Free energy of a spin-3/2 Heisenberg cluster of six sites

Quantum spins a, b, c, d, e, f of size 3/2 have H = ΣJ S·S′ = a·b + c·d − 2 (b·e + b·f + c·e + c·f + e·f). With ħ and Boltzmann's constant 1, bound F = −T ln Z at T = 5.

Bounds are rounded outwards (lower ones down, upper ones up), and the gaps between them come from the printed numbers.

There are 4⁶ = 4096 states. With X = S(S + 1) = 15/4, the means mₙ of Hⁿ over them are m₁ = 0, m₂ = ΣJ²XX′/3 = (2×(15/4)² + 5×4×(15/4)²)/3 = 825/8 and, with two triangles, bef and cef, m₃ = (2/3)ΣΠ(JX) − ΣJ³XX′/6 = (2/3)(−2×3375/8) − (−4275/8)/6 = −7575/16. Exact integer traces give the next ones as 234555/8, −5086575/16, 199343055/16, −6349042665/32.

Adding angular momenta, a·b ≥ −15/4, −2 e·(b + c + f) ≥ −27/2, −2 f·(b + c) ≥ −9 and c·d ≥ −15/4, so H ≥ −30. Likewise a·b ≤ 9/4, −2 (b·e + b·f + e·f) ≤ 21/2, c·d ≤ 9/4 and −2 c·(e + f) ≤ 12, so H ≤ 27.

Z/4096 is the mean over the spectrum of φ(x) = exp(−(1/5)x), whose derivatives alternate in sign. A Gauss, Radau or Lobatto rule replaces the spectrum by a few weighted nodes with the same first K moments. It fixes none, one or both of those two ends as nodes, and the others are the roots of an orthogonal polynomial. By Hermite's remainder it overestimates Z if it has a node at −30, and otherwise underestimates it.
K = 2: Radau gives (11/107) φ(−30) + (96/107) φ(55/16) ≈ 41.474 + 0.451, so F ≥ −60.269.
   Radau gives 0.8761 φ(−275/72) + (275/2219) φ(27) ≈ 1.8806 + 0.0006, so F ≤ −44.748.
K = 3: Lobatto gives 0.06348 φ(−30) + 0.8735 φ(175/754) + 0.06303 φ(27) ≈ 25.61 + 0.83 + 0.0003, so F ≥ −57.964.
   Gauss, from the roots of 88x² + 404x − 9075, gives 0.38976 φ(−12.707) + 0.6102 φ(8.116) ≈ 4.949 + 0.120, so F ≤ −49.704.
K = 4: Radau, from the roots of 25780x² − 69506x − 2012795, gives 0.0277458 φ(−30) + 0.5129 φ(−7.590) + 0.4594 φ(10.29) ≈ 11.193 + 2.340 + 0.059, so F ≥ −54.637.
   Radau, from the roots of 439900x² + 4555646x − 35678175, gives 0.27567 φ(−15.566) + 0.7006 φ(5.210) + 0.02374 φ(27) ≈ 6.201 + 0.247 + 0.0001, so F ≤ −50.907.
K = 5: Lobatto, from the roots of x² + 2.9939x − 79.396, gives 0.019334 φ(−30) + 0.39115 φ(−10.532) + 0.5764 φ(7.538) + 0.01314 φ(27) ≈ 7.800 + 3.215 + 0.128 + 6×10⁻⁵, so F ≥ −53.643.
   Gauss, from the roots of x³ + 8.14513x² − 246.916x − 366.529, gives 0.141202 φ(−19.7224) + 0.58086 φ(−1.4289) + 0.2779 φ(13.01) ≈ 7.2930 + 0.7730 + 0.0206, so F ≤ −52.039.
K = 6: Radau, from the roots of x³ − 0.7178x² − 223.0x + 325.5, gives 0.01076 φ(−30) + 0.21915 φ(−15.276) + 0.5755 φ(1.467) + 0.1946 φ(14.53) ≈ 4.341 + 4.652 + 0.429 + 0.011, so F ≥ −52.810.
   Radau, from the roots of x³ + 14.99505x² − 175.9771x − 922.0935, gives 0.1047473 φ(−21.23691) + 0.493561 φ(−4.17013) + 0.39564 φ(10.412) + 0.006048 φ(27) ≈ 7.32415 + 1.13646 + 0.04931 + 0.00003, so F ≤ −52.295.

Twenty traces took 15 s. Gaps are relative to −T ln 4096 − F, which is 10.9 at the last row's midpoint, and some odd K are skipped.
K | F ≥ | F ≤ | gap
6 | −52.810 | −52.295 | 4.7%
7 | −52.629 | −52.456 | 1.6%
8 | −52.528 | −52.485 | 0.39%
9 | −52.512 | −52.500 | 0.11%
10 | −52.5048 | −52.5023 | 0.023%
12 | −52.503541 | −52.503444 | 0.00089%
14 | −52.5034913 | −52.5034883 | 2.8×10⁻⁵%
For the lower bound at K = 6, the floor −28.12 from a certified diagonalization gives −52.719.

The susceptibility has χT = tr M²e^(−H/T)/Z, with M = ΣSᶻ. The same rules bound that trace, on the spectrum weighted by M², and it is divided by the opposite bound on Z. The mean of M² over all states is ΣX/3 = 15/2, that of M²H is (2/9)ΣJXX′ = −25, and higher powers of H give 14825/16, −161035/16, 4721425/16, −76760955/16. With K = 12:
T | F ≥ | F ≤ | χT ≥ | χT ≤
20 | −169.108 | −169.107 | 8.897 | 8.898
10 | −88.868 | −88.867 | 10.297 | 10.298
5 | −52.504 | −52.503 | 11.567 | 11.568
5/2 | −37.71 | −37.67 | 10.09 | 10.26
5/4 | −32.22 | −31.62 | 4.48 | 11.61